Exactly solvable pieces for the spin-1 Heisenberg model on a 1/6-depleted simple cubic lattice, J = (1, 1, 1/3)

Spins 1 sit on an infinite simple cubic lattice with 1/6 of its sites removed. Its 3D cell has five sites (A1, A2, B1, B2, C), and B1(−1,0,0) is B1 shifted by (−1,0,0) cells. Each cell's twelve bonds form three symmetry classes:
class 1, J₁ = 1: A1–B1, A1–B1(−1,0,0), A1–B1(0,−1,0), A1–B1(−1,−1,0), A2–B2, A2–B2(1,0,0), A2–B2(0,1,0), A2–B2(1,1,0) (making sheets)
class 2, J₂ = 1: A1–B2, A2–B1 (making dimers)
class 3, J₃ = 1/3: A1–C(0,0,1), A2–C (making three-site paths)
H = Σ J Sᵢ·Sⱼ counts each bond once, with ħ = 1. Bound the ground-state energy per site, e.

Decimal bounds are rounded outwards (lower ones down, upper ones up). Gaps and percentages come from the printed numbers.

Let cₖ be the mean of ⟨S·S⟩ over class k. The classes have 8/5, 2/5 and 2/5 bonds per site, so e = (8/5)c₁ + (2/5)c₂ + (2/15)c₃. An operator inequality on a small piece, averaged over its symmetry copies, constrains c₁, c₂ and c₃ in any state. Minimizing e under such constraints gives a lower bound. A piece's sites are numbered as listed, and a sum of spins shares its letter with its quantum number.

Single bonds allow −2 ≤ c₁, c₂, c₃ ≤ 1, so e ≥ −64/15, with the optimum c = (−2, −2, −2).

Stars.
(a) On the five-arm star {A1, B1, B2, B1(−1,0,0), B1(0,−1,0), B1(−1,−1,0)}, K = S₂+…+S₆ and T = S₁+K give S₁·K = (1/2)T(T+1) − (1/2)K(K+1) − 1, with minimum −6 at (K, T) = (5, 4) (next −5 at (4, 3), then −4 at (3, 2)). Its bonds 1–2, 1–4, 1–5, 1–6 (class 1) and 1–3 (class 2) give 4c₁ + c₂ ≥ −6, which the last optimum's −10 violates.
(b) On the six-arm star {A1, B1, B2, B1(−1,0,0), B1(0,−1,0), C(0,0,1), B1(−1,−1,0)}, K = S₂+…+S₇ and T = S₁+K give S₁·K = (1/2)T(T+1) − (1/2)K(K+1) − 1, with minimum −7 at (K, T) = (6, 5) (next −6 at (5, 4), then −5 at (4, 3)). Its bonds 1–2, 1–4, 1–5, 1–7 (class 1), 1–3 (class 2) and 1–6 (class 3) give 4c₁ + c₂ + c₃ ≥ −7, which the last optimum's −12 violates.
By (a) and (b), e = (4/15)(4c₁ + c₂) + (2/15)(4c₁ + c₂ + c₃) ≥ −8/5 − 14/15 = −38/15, now at c = (−5/4, −1, −1).

Complete multipartite pieces.
(c) On the square {A1, A2, B1, B2} (opposite corners first), K = S₁+S₂, L = S₃+S₄ and T = K+L give K·L = (1/2)T(T+1) − (1/2)L(L+1) − (1/2)K(K+1), with minimum −6 at (K, L, T) = (2, 2, 0) (next −5 at (2, 2, 1)). Its bonds 1–3, 2–4 (class 1) and 1–4, 2–3 (class 2) give 2c₁ + 2c₂ ≥ −6, which the last optimum's −9/2 satisfies.
They gain nothing, as c = (−5/4, −1, −1) still satisfies both inequalities kept for these pieces. The other is 4c₁ ≥ −6, from equal weights on the square {A1, A1(1,0,0), B1, B1(0,−1,0)} (opposite corners first).

Trial states give upper bounds.
Put B1, B2 and C down and A1 and A2 up in every cell. Then 8 of 8, 2 of 2 and 2 of 2 bonds are antiparallel, so c = (−1, −1, −1) and e ≤ −32/15 < −2.1333.
On each antiparallel bond, with i up and j down, now apply exp(−2iθ SˣᵢSʸⱼ), and write s = sin θ, u = cos θ. These gates commute, and a partner of spin S shortens a site's mean spin by u^(2S). Summing 2S over a site's partners gives m = 12 (A1, A2), 10 (B1, B2) and 4 (C). With g = uᵐ⁻¹, a gated bond's ⟨S·S⟩ is multiplied by gᵢgⱼ + s(gᵢ + gⱼ):
  c₁ = −u²⁰ − su⁹ − su¹¹
  c₂ = −u²⁰ − su⁹ − su¹¹
  c₃ = −u¹⁴ − su³ − su¹¹
At s = 0.1, c ≈ (−1.09458, −1.09458, −1.12519) and e ≤ −2.3391.

Each row keeps the pieces above it, except in the last column. Gaps run from the exact fractions above to the −2.3391 of the gated state, relative to its magnitude.
pieces added | inequalities kept for these pieces (the strongest for each left side) | e ≥ | gap | e ≥ from these and single bonds
single bonds | 6 | −4.2667 | 82% | −4.2667
stars | 14 | −2.5334 | 8.3% | −2.5334
complete multipartite pieces | 2 | −2.5334 | 8.3% | −3.2667
The last column also rests on:
  for complete multipartite pieces, e = (2/15)c₃ + (1/5)(2c₁ + 2c₂) + (3/10)(4c₁) ≥ −4/15 − 6/5 − 9/5 = −49/15
Of the inequalities kept in all rows together, twelve aren't printed above, as no bound in the table needs them.

So −2.5334 ≤ e ≤ −2.3391. The gated state leaves slack 0.5271 in (a) and 0.4019 in (b). Multiplied by 4/15 and 2/15, that is 72% and 28% of the gap of 0.1943. With e ≤ −2.3391, single bonds and the lettered inequalities force −1.750 ≤ c₁ ≤ −0.817; −1.729 ≤ c₃ ≤ 0.457.

Varying J₂ alone also uses:
  4c₁ ≥ −5, from equal weights on the four-arm star {A1, B1, B1(−1,0,0), B1(0,−1,0), B1(−1,−1,0)}
  4c₁ + c₃ ≥ −6, from equal weights on the five-arm star {A1, B1, B1(−1,0,0), B1(0,−1,0), C(0,0,1), B1(−1,−1,0)}
The bound is then a broken line:
J₂ | optimal c | e ≥
0 to 1 | (−5/4, −1, −1) | −32/15 − (2/5)J₂
1 to 2 | (−1, −2, −1) | −26/15 − (4/5)J₂